Relaxation rate of a facilitated spin chain with additive rates

In equilibrium the sites of an infinite chain independently hold 0 or 1, with probabilities 1/5 and 4/5. Site i is redrawn at a rate equal to the number of the sets {i + 2, i + 3} and {i − 1, i + 1, i + 2} that hold only 1's. Bound the generator's gap Δ.

All bounds are rounded outwards (lower ones down, upper ones up). The percentage width comes from the printed bounds.

Minus the generator is H = Σhᵢ, where hᵢ = g(1 − average over site i), and the rate g depends on the context, which is written with a dot for that site. A site with 111 on its right is always mobile, so that string can spread to free any site, and only constants are invariant.

On 2 free sites (in parentheses) between fixed ones, the nonzero blocks of H are
0(00,01)011 (and 5 more with this spectrum): [[4,−4], [−1,1]]/5, eigenvalues 0, 1
0(00,01,10,11)110: [[4,0,−4,0], [0,4,0,−4], [−1,0,5,−4], [0,−1,−1,2]]/5, characteristic polynomial x(x − 1)(5x² − 10x + 4), eigenvalues 0, (5 − √5)/5, 1, (5 + √5)/5
0(00,01,10,11)111: [[8,−4,−4,0], [−1,5,0,−4], [−1,0,9,−8], [0,−1,−2,3]]/5, characteristic polynomial x(x − 1)(5x² − 20x + 19), eigenvalues 0, 1, (10 − √5)/5, (10 + √5)/5
1(00,01,10,11)110: [[4,0,−4,0], [0,8,0,−8], [−1,0,5,−4], [0,−2,−1,3]]/5, characteristic polynomial x(25x³ − 100x² + 119x − 40), eigenvalues 0, 0.571, 1.34, 2.09
1(00,01,10,11)111: [[8,−4,−4,0], [−1,9,0,−8], [−1,0,9,−8], [0,−2,−2,4]]/5, characteristic polynomial x(5x − 9)(5x² − 21x + 20), eigenvalues 0, (21 − √41)/10, 9/5, (21 + √41)/10

On 3 free sites, the slowest blocks of H are
0(000,001,010,011,100,101,110,111)110: [[4,0,−4,0,0,0,0,0], [0,8,0,−4,0,−4,0,0], [−1,0,5,−4,0,0,0,0], [0,−1,−1,6,0,0,0,−4], [0,0,0,0,4,0,−4,0], [0,−1,0,0,0,9,0,−8], [0,0,0,0,−1,0,5,−4], [0,0,0,−1,0,−2,−1,4]]/5, eigenvalues 0, 0.409, 0.569, 1, 1.31, …
0(001,011,101,111)100 (and 2 more with this spectrum): [[4,0,−4,0], [0,4,0,−4], [−1,0,5,−4], [0,−1,−1,2]]/5, characteristic polynomial x(x − 1)(5x² − 10x + 4), eigenvalues 0, (5 − √5)/5, 1, (5 + √5)/5
1(000,001,010,011,100,101,110,111)110: [[4,0,−4,0,0,0,0,0], [0,8,0,−4,0,−4,0,0], [−1,0,5,−4,0,0,0,0], [0,−1,−1,10,0,0,0,−8], [0,0,0,0,4,0,−4,0], [0,−1,0,0,0,9,0,−8], [0,0,0,0,−1,0,5,−4], [0,0,0,−2,0,−2,−1,5]]/5, eigenvalues 0, 0.452, 0.569, 1.21, 1.31, …
1(001,011,101,111)100 (and 1 more with this spectrum): [[4,0,−4,0], [0,8,0,−8], [−1,0,5,−4], [0,−2,−1,3]]/5, characteristic polynomial x(25x³ − 100x² + 119x − 40), eigenvalues 0, 0.571, 1.34, 2.09

Upper bounds. A test function Σₓe^(ikx)uₓ gives Δ ≤ f/S, its Dirichlet form over its variance, per site. Below, [w] is 1 where the string w occurs and 0 elsewhere. For u = [000000] at k = 0, f sums probability × rate × |change|² over one direction of each move that contributes: 00000(1→0)011 64/1953125 × 1/5 × 4; 00000(1→0)111 256/1953125 × 1/5 × 1; 10000(1→0)011 256/1953125 × 1/5 × 1. S is the Fourier sum of the covariances at all distances, and both come from unrounded values. The best few distinct bounds from each length of string, with k the best multiple of π/2 or π/3 for each u:
u | mean | covariance at distance 0, 1, … | k | S | f | Δ ≤
[0] | 1/5 | 4/25 | 0 | 4/25 | 576/3125 | 144/125
[00] | 1/25 | 24/625, 4/625 | 0 | 32/625 | 768/15625 | 24/25
[01] | 4/25 | 84/625, −16/625 | π | 116/625 | 3392/15625 | 848/725
[000] | 1/125 | 124/15625, 24/15625, 4/15625 | 0 | 36/3125 | 768/78125 | 64/75
[010] | 4/125 | 484/15625, −16/15625, 64/15625 | π | 644/15625 | 576/15625 | 144/161
[0000] | 1/625 | 0.00160, 0.000317, 24/390625, 4/390625 | 0 | 928/390625 | 768/390625 | 24/29
[00000] | 1/3125 | 0.000320, 0.0000639, 0.0000127, 2.46×10⁻⁶, … | 0 | 0.0004788 | 0.0003932 | 0.822
[000000] | 1/15625 | 0.0000640, 0.0000128, 2.56×10⁻⁶, 5.08×10⁻⁷, … | 0 | 23424/244140625 | 768/9765625 | 50/61
Optimizing u on 2, 3, 7, 9 sites (2, 4, 64, 256 parameters, 0.4 s) gives Δ ≤ 0.869, 0.617, 0.393, 0.352 at k = 0.

Lower bounds. Let εₘ be the least nonzero level of m consecutive terms with the worst fixed boundary. Terms more than 3 apart commute, so their products are ≥ 0, and ‖h‖ ≤ 2. Squaring the block and adding its translates, as Knabe did, then gives Δ ≥ (mεₘ − 3² × 2)/(m − 3), which no length below makes positive. More flexibly, a semidefinite program makes Σᵢⱼhᵢhⱼ/(m − |i − j|) − γΣhᵢ/m + Y⊗1 − 1⊗Y ≥ 0 on the block, where Y acts on the excited states of m − 1 terms, within each class of strings that they connect. Over all translates Y cancels and only distant products are missing, so H² ≥ γH and Δ ≥ γ.
m | largest matrix | εₘ ≥ | that boundary | unknowns in Y | γ | seconds
4 | 16 | 0.3756 | 0…011 | 151 | fails (≈ −0.010) | 0.08
5 | 32 | 0.3035 | 0…011 | 697 | 0.161 | 0.5
6 | 64 | 0.2940 | 0…011 | 2960 | 0.219 | 9
7 | 128 | 0.2934 | 0…011 | – | not run | 0.07
8 | 256 | 0.2865 | 0…011 | – | not run | 0.3

What mattered at m = 5. Each version of that inequality is limited by a worst block state (uncertified), whose products at distance 0, 1, … add up to about the best γ, in units of its energy. With Y = 0 it has 55, <1, 17, 23, 5% of its energy on successive terms, whereas Y forces equal shares.
version | % of its energy in the leading contexts | products by distance | γ
Y = 0 | 0·111: 50, 1·111: 34, 0·011: 11, 1·011: 5 | 1.341, 0.034, −0.756, −1.029, 0.015 | none
no products beyond distance 3 | 1·111: 53, 1·011: 17, 0·111: 13, 1·110: 10, the rest: 7 | 1.5347, −0.0805, −1.1404, −0.2929 | 0.0209
full | 1·111: 46, 1·011: 19, 0·111: 15, 1·110: 10, the rest: 10 | 1.457, −0.061, −0.935, −0.343, 0.043 | 0.161

So 0.219 ≤ Δ ≤ 0.352, a width of 38% of the upper bound.